The ground-state spin of Cu₆Mn₆ as a 12-site fragment of the face-centred cubic lattice

Sites 1, 2, 3, 10, 11, 12 are Cu²⁺ (s = 1/2); sites 4…9 are Mn²⁺ (s = 5/2). H = Σ J Sᵢ·Sⱼ over 21 bonds (model values, cm⁻¹):
J = 30 on 1–2, 1–5, 2–5, 8–11, 8–12, 11–12
J = 10 on 1–6, 2–6, 3–7, 3–8, 5–10, 6–10, 7–11, 7–12
J = 1 on 4–5, 4–8, 4–9, 5–6, 5–9, 7–8, 8–9
Without diagonalizing, which total spin from 0 to 18 has the least energy E(S)? M is the total Sᶻ.

Bounds are rounded outwards (lower ones down, upper ones up) unless marked “about”. Differences and the percentage come from the printed bounds.

Lieb–Mattis fails on the loop 1–2–5–1, with its 3 antiferromagnetic bonds. A best collinear state turns 5, 6, 7, 8 down and frustrates 1–2, 4–9, 5–6, 7–8, 11–12, for an energy −308.75 + 2×33.75 = −241.25 and |M| = 2.

S(A) sums the spins on the sites A, and a ⊗ b → c gives the sizes of two spins and of their sum. In a coupled state Sᵢ acts as gᵢS(A) (projection theorem), with g = 1 at first. Joining A to B adds the energy K times the product S(A)·S(B), where K = Σ J gᵢgⱼ over the bonds between them:
  Align S(1,2,10) to 3/2: g = 1/3, inner bonds 30×0.25 = 7.5.
  Align S(3,11,12) to 3/2: g = 1/3, inner bonds 30×0.25 = 7.5.
  Align S(4,9) to 5: g = 1/2, inner bonds 1×6.25 = 6.25.
  Align S(5,6) to 5: g = 1/2, inner bonds 1×6.25 = 6.25.
  Align S(7,8) to 5: g = 1/2, inner bonds 1×6.25 = 6.25.
  S(1,2,10) with S(5,6), 3/2 ⊗ 5 → 7/2: product (15.75 − 3.75 − 30)/2 = −9, K = 2×30×(1/3)×(1/2) + 4×10×(1/3)×(1/2) = 50/3, energy −150; g scales by (3.75 − 9)/15.75 = −1/3 and 4/3.
  S(3,11,12) with S(7,8), 3/2 ⊗ 5 → 7/2: product (15.75 − 3.75 − 30)/2 = −9, K = 4×10×(1/3)×(1/2) + 2×30×(1/3)×(1/2) = 50/3, energy −150; g scales by (3.75 − 9)/15.75 = −1/3 and 4/3.
  S(1,2,5,6,10) with S(3,7,8,11,12), 7/2 ⊗ 7/2 → 7: product (56 − 15.75 − 15.75)/2 = 12.25, K = 0, energy 0; g scales by 1/2 and 1/2.
  S(1,2,3,5,6,7,8,10,11,12) with S(4,9), 7 ⊗ 5 → 2: product (6 − 56 − 30)/2 = −40, K = 4×1×(1/3)×(1/2) = 2/3, energy −80/3.
So min E ≤ 2×7.5 + 3×6.25 − 2×150 − 80/3 = −3515/12, with S = 2. A matrix-product state certifies E(2) ≤ −301.67. Any sector with a lower bound above that is out.

Split H − 13.5M into solvable pieces, whose minima add up to a lower bound. M′ is a piece's own M:
  5 S₃·S₈ − 3.5M′ is least at 1/2 ⊗ 5/2 → 2: 5×(−1.75) − 3.5×2 = −15.75; likewise S₅·S₁₀
  −S₄·S₉ is least at 5/2 ⊗ 5/2 → 5: −6.25
  3 S₃·S(7,8) is least at 1/2 ⊗ 5 → 9/2: 3×(−3) = −9; likewise S₁₀·S(5,6)
  5 S₆·S(1,2,10) − 10M′ is least at 5/2 ⊗ 3/2 → 1: 5×(−5.25) − 10×1 = −36.25; likewise S₇·S(3,11,12)
  13.5 S(1,2,5)² is least at spin 3/2: 13.5×3.75 = 50.625; likewise S(8,11,12)²
  S(1,2,6)² is least at spin 3/2: 3.75; likewise S(7,11,12)²
  0.5 S(4,5,9)² − 6.5M′ is least at spin 11/2: 0.5×35.75 − 6.5×(11/2) = −17.875; likewise S(4,8,9)²
  0.5 S(1,2,5,6)² − 3.5M′ is least at spin 3: 0.5×12 − 3.5×3 = −4.5; likewise S(7,8,11,12)²
  2 S(5,6)·S(1,2,10) is least at 5 ⊗ 3/2 → 7/2: 2×(−9) = −18; likewise S(7,8)·S(3,11,12)
Bonds in several pieces get their full J: 27 + 2 + 1 = 30 on 1–2, 1–5; 5 + 2×2 + 1 = 10 on 1–6; 5 + 3 + 2 = 10 on 3–7, 3–8; 2×1 − 1 = 1 on 4–9 (and bonds equivalent by symmetry). The pieces' fields total 10 + 3.5 = 13.5 on 1, 2, 3, 6, 7, 10, 11, 12; 2×6.5 = 13 on 4, 9; 6.5 + 2×3.5 = 13.5 on 5, 8. The field missing on single spins costs at most 2×0.5×(5/2) = 2.5. Subtract the squares' s(s+1) terms, 342.5. The sum is −2×15.75 − 6.25 − 2×9 − 2×36.25 + 2×50.625 + 2×3.75 − 2×17.875 − 2×4.5 − 2×18 − 2.5 − 342.5 = −445.25, so at M = S, E(S) ≥ −445.25 + 13.5S. That reaches −301.67 at S ≈ 10.64, and excludes S ≥ 11.

A moment bound minimizes ⟨H⟩ requiring only ⟨O†O⟩ ≥ 0 for spin polynomials O of a given degree (at degree 3, scalars and vectors on connected sites), and that S² acts as S(S+1) in the moments used. Optimality adds two facts about a sector's lowest state: ⟨[H, Sᵢ·Sⱼ×Sₖ]⟩ = 0, and ⟨[O, [H, O]]⟩ ≥ 0 for O = Σ c Sᵢ·Sⱼ. Certified bounds on E(S) (costs are for S = 2), with a dash where one wasn't run:
S | multiplets | degree 1 (22 moments, <0.1 s) ≥ | degree 2 (402, 0.3 s) ≥ | + optimality (402, 0.6 s) ≥ | + degree 3 (1438, 3 s) ≥ | trial ≤
0 | 6340 | −472.98 | −297.28 | – | – | –
1 | 18,168 | −475.86 | −299.62 | −299.52 | −299.30 | −299.29
2 | 27,640 | −474.61 | −301.83 | −301.76 | −301.68 | −301.67
3 | 33,752 | −472.34 | −301.81 | −301.73 | −301.64 | −301.63
4 | 36,120 | −469.09 | −300.74 | – | – | –
5 | 34,985 | −465.02 | −298.61 | – | – | –
6 | 31,123 | −460.13 | −295.43 | – | – | –
7 | 25,620 | −454.39 | −291.19 | – | – | –
8 | 19,572 | −447.62 | −285.82 | – | – | –
9 | 13,860 | −439.68 | −279.47 | – | – | –
10 | 9060 | −430.43 | −272.15 | – | – | –
The spins not listed are already excluded.

Degree 1 removes none; degree 2 removes S = 0, 1 and 4 to 10; optimality removes none; degree 3 removes S = 3. E(2) is enclosed to 0.01 cm⁻¹ (0.0033% of 301.67). So the ground state has S = 2, as the collinear state suggests. The lowest level of another spin lies between −301.64 + 301.67 = 0.03 and −301.63 + 301.68 = 0.05 cm⁻¹ higher. In H − hM, no higher spin crosses before h = 0.03 cm⁻¹, about 0.032 T at g = 2 (0.9337 cm⁻¹ per tesla).

Uncertified mean ⟨Sᶻᵢ⟩ at M = S = 2 in the last relaxation (trial state in brackets): −0.28 (−0.28) on {1,2,11,12}, −0.30 (−0.30) on {3,10}, −1.65 (−1.65) on {4,9}, 1.61 (1.61) on {5,8}, 1.89 (1.89) on {6,7}. Over all sites they add up to M, apart from rounding.